A copper complex with 9 nuclei, in a field

An electron spin 1/2 has H = 300 Sᶻ + Σ A S·I (model values, MHz) with 1 × ⁶³Cu (I = 3/2, A = 60), 1 × ³¹P (I = 1/2, A = 50), 1 × ³¹P (I = 1/2, A = 30), 1 × ³⁵Cl (I = 3/2, A = 24), 1 × ³¹P (I = 1/2, A = 4) and 4 × ³¹P (I = 1/2, A = 1). Bound the lowest energy E at M = Sᶻ + Σ Iᶻ = −5, 0 and 5.

Bounds are rounded outwards (lower ones down, upper ones up), and the pieces' minima and the coefficients in Hψ/ψ are rounded down. Gains and percentages come from the printed bounds.

A star of bonds has no sign problem, so by Perron–Frobenius each group's total spin K is maximal in the lowest state, K = (3/2, 1/2, 1/2, 3/2, 1/2, 2). Give each a piece A S·K + βSᶻ − μm, with m = Sᶻ + Kᶻ. These sum to H − μM if Σβ = 300 + 5μ, and then E ≥ μM + the sum of their minima. Their lower Breit–Rabi levels are −A/4 − μm − ½√(A²(K+½)² + 2Aβm + β²), or AK/2 ± β/2 − μm in the stretched states m = ±(K+½). With μ = 0, β = (113, 83, 50, 45, 7, 2) gives E ≥ −115.908 − 60.949 − 36.655 − 46.278 − 5.032 − 2.266 = −267.088 at every M.

Barta's bound is E ≥ min Hψ/ψ for any ψ > 0, with the off-diagonal elements made negative. View a group as 2K qubits with n up, and take ψ = Π zⁿ. To the diagonal energy, flip-flops add −Σ|A|z(2K − n)/2 with the electron up, and −Σ|A|n/(2z) with it down.

M = −5. The basis state Sᶻ = −1/2, Kᶻ = (1/2, −1/2, −1/2, −3/2, −1/2, −2) gives E ≤ −(300 + 60×1/2 − 50×1/2 − 30×1/2 − 24×3/2 − 4×1/2 − 1×2)/2 = −125. With μ = −37 the minima are:
  A = 60, β = 141.4, at m = −1: −15 − 37 − ½√(120² − 16968 + 141.4²) ≥ −118.004
  A = 50, β = 39, at m = 0: −12.5 − ½√(50² + 39²) ≥ −44.206
  A = 30, β = −11.8, at m = 0: −7.5 − ½√(30² + 11.8²) ≥ −23.619
  A = 24, β = 16.3, at m = −2 (stretched): 18 − 8.15 − 74 ≥ −64.150
  A = 4, β = −34.9, at m = 0: −1 − ½√(4² + 34.9²) ≥ −18.565
  A = 1, β = −35, at m = −3/2: −0.25 − 55.5 − ½√(2.5² + 105 + 35²) ≥ −74.028
So E ≥ −118.004 − 44.206 − 23.619 − 64.150 − 18.565 − 74.028 + 185 = −157.572. With z = (1.9, 1.2, 0.49, 0.36, 0.046, 0.011), Hψ/ψ is at least:
  electron up, Σn = 1: −156.424 + 87n₁ + 55n₂ + 22.35n₃ + 16.32n₄ + 2.092n₅ + 0.505n₆, least at (0, 0, 0, 0, 0, 1): −155.919
  electron down, Σn = 2: −65 − 45.79n₁ − 45.834n₂ − 45.613n₃ − 45.334n₄ − 45.479n₅ − 45.955n₆, least at (0, 0, 0, 0, 0, 2): −156.91
So E ≥ −156.91 by Barta. Diagonalizing 24 states certifies [−146.5509, −146.5508], with ⟨Kᶻ⟩ ≈ (0.02, −0.23, −0.45, −1.43, −0.50, −2.00).

M = 0. The basis state Sᶻ = −1/2, Kᶻ = (3/2, 1/2, 1/2, 1/2, −1/2, −2) gives E ≤ −(300 + 60×3/2 + 50×1/2 + 30×1/2 + 24×1/2 − 4×1/2 − 1×2)/2 = −219. With μ = −8.6 the minima are:
  A = 60, β = 91, at m = 1: −15 + 8.6 − ½√(120² + 10920 + 91²) ≥ −98.053
  A = 50, β = 72, at m = 0: −12.5 − ½√(50² + 72²) ≥ −56.330
  A = 30, β = 43, at m = 0: −7.5 − ½√(30² + 43²) ≥ −33.716
  A = 24, β = 63, at m = 1: −6 + 8.6 − ½√(48² + 3024 + 63²) ≥ −45.611
  A = 4, β = −6, at m = 0: −1 − ½√(4² + 6²) ≥ −4.606
  A = 1, β = −6, at m = −5/2 (stretched): 1 + 3 − 21.5 ≥ −17.500
So E ≥ −98.053 − 56.330 − 33.716 − 45.611 − 4.606 − 17.500 = −255.816. With z = (2.37, 2.37, 2.37, 2.37, 1, 1), Hψ/ψ is at least:
  electron up, Σn = 6: −332.42 + 101.1n₁ + 84.25n₂ + 50.55n₃ + 40.44n₄ + 4n₅ + n₆, least at (0, 0, 0, 1, 1, 4): −283.98
  electron down, Σn = 7: −65 − 42.659n₁ − 35.549n₂ − 21.33n₃ − 17.064n₄ − 4n₅ − n₆, least at (3, 1, 1, 2, 0, 0): −283.984
So E ≥ −283.984 by Barta. Diagonalizing 208 states certifies [−229.6794, −229.6793], with ⟨Kᶻ⟩ ≈ (1.44, 0.48, 0.44, 0.62, −0.50, −2.00).

M = 5. The basis state Sᶻ = −1/2, Kᶻ = (3/2, 1/2, 1/2, 3/2, 1/2, 1) gives E ≤ −(300 + 60×3/2 + 50×1/2 + 30×1/2 + 24×3/2 + 4×1/2 + 1×1)/2 = −234.5. With μ = −0.3 the minima are:
  A = 60, β = 112, at m = 1: −15 + 0.3 − ½√(120² + 13440 + 112²) ≥ −115.179
  A = 50, β = 83, at m = 0: −12.5 − ½√(50² + 83²) ≥ −60.949
  A = 30, β = 50, at m = 0: −7.5 − ½√(30² + 50²) ≥ −36.655
  A = 24, β = 43.5, at m = 1: −6 + 0.3 − ½√(48² + 2088 + 43.5²) ≥ −45.337
  A = 4, β = 7, at m = 0: −1 − ½√(4² + 7²) ≥ −5.032
  A = 1, β = 3, at m = 3/2: −0.25 + 0.45 − ½√(2.5² + 9 + 3²) ≥ −2.263
So E ≥ −115.179 − 60.949 − 36.655 − 45.337 − 5.032 − 2.263 − 1.5 = −266.915. With z = (7.131, 8.757, 15.26, 19.33, 121, 486.8), Hψ/ψ is at least:
  electron up, Σn = 11: −2936.095 + 243.93n₁ + 243.925n₂ + 243.9n₃ + 243.96n₄ + 244n₅ + 243.9n₆, least at (3, 1, 1, 2, 0, 4): −252.96
  electron down, Σn = 12: −65 − 34.207n₁ − 27.855n₂ − 15.983n₃ − 12.621n₄ − 2.017n₅ − 0.502n₆, least at (3, 1, 1, 3, 1, 3): −252.845
So E ≥ −252.96 by Barta. Diagonalizing 24 states certifies [−243.3355, −243.3354], with ⟨Kᶻ⟩ ≈ (1.49, 0.50, 0.50, 1.50, 0.50, 1.00).

Each bound's distance from the upper end of E's enclosure, relative to that end's gain below the basis state. The last two bounds optimize a log ψ that is quadratic in the n's:
M | gain | pieces | Barta | quadratic, lower | quadratic, upper
−5 | 21.5508 | 51% | 48% | −146.5510 (<0.01%) | −146.5508 (<0.01%)
0 | 10.6793 | 245% | 509% | −231.32 (15%) | −229.6786 (<0.01%)
5 | 8.8354 | 267% | 109% | −243.3362 (<0.01%) | −243.3354 (<0.01%)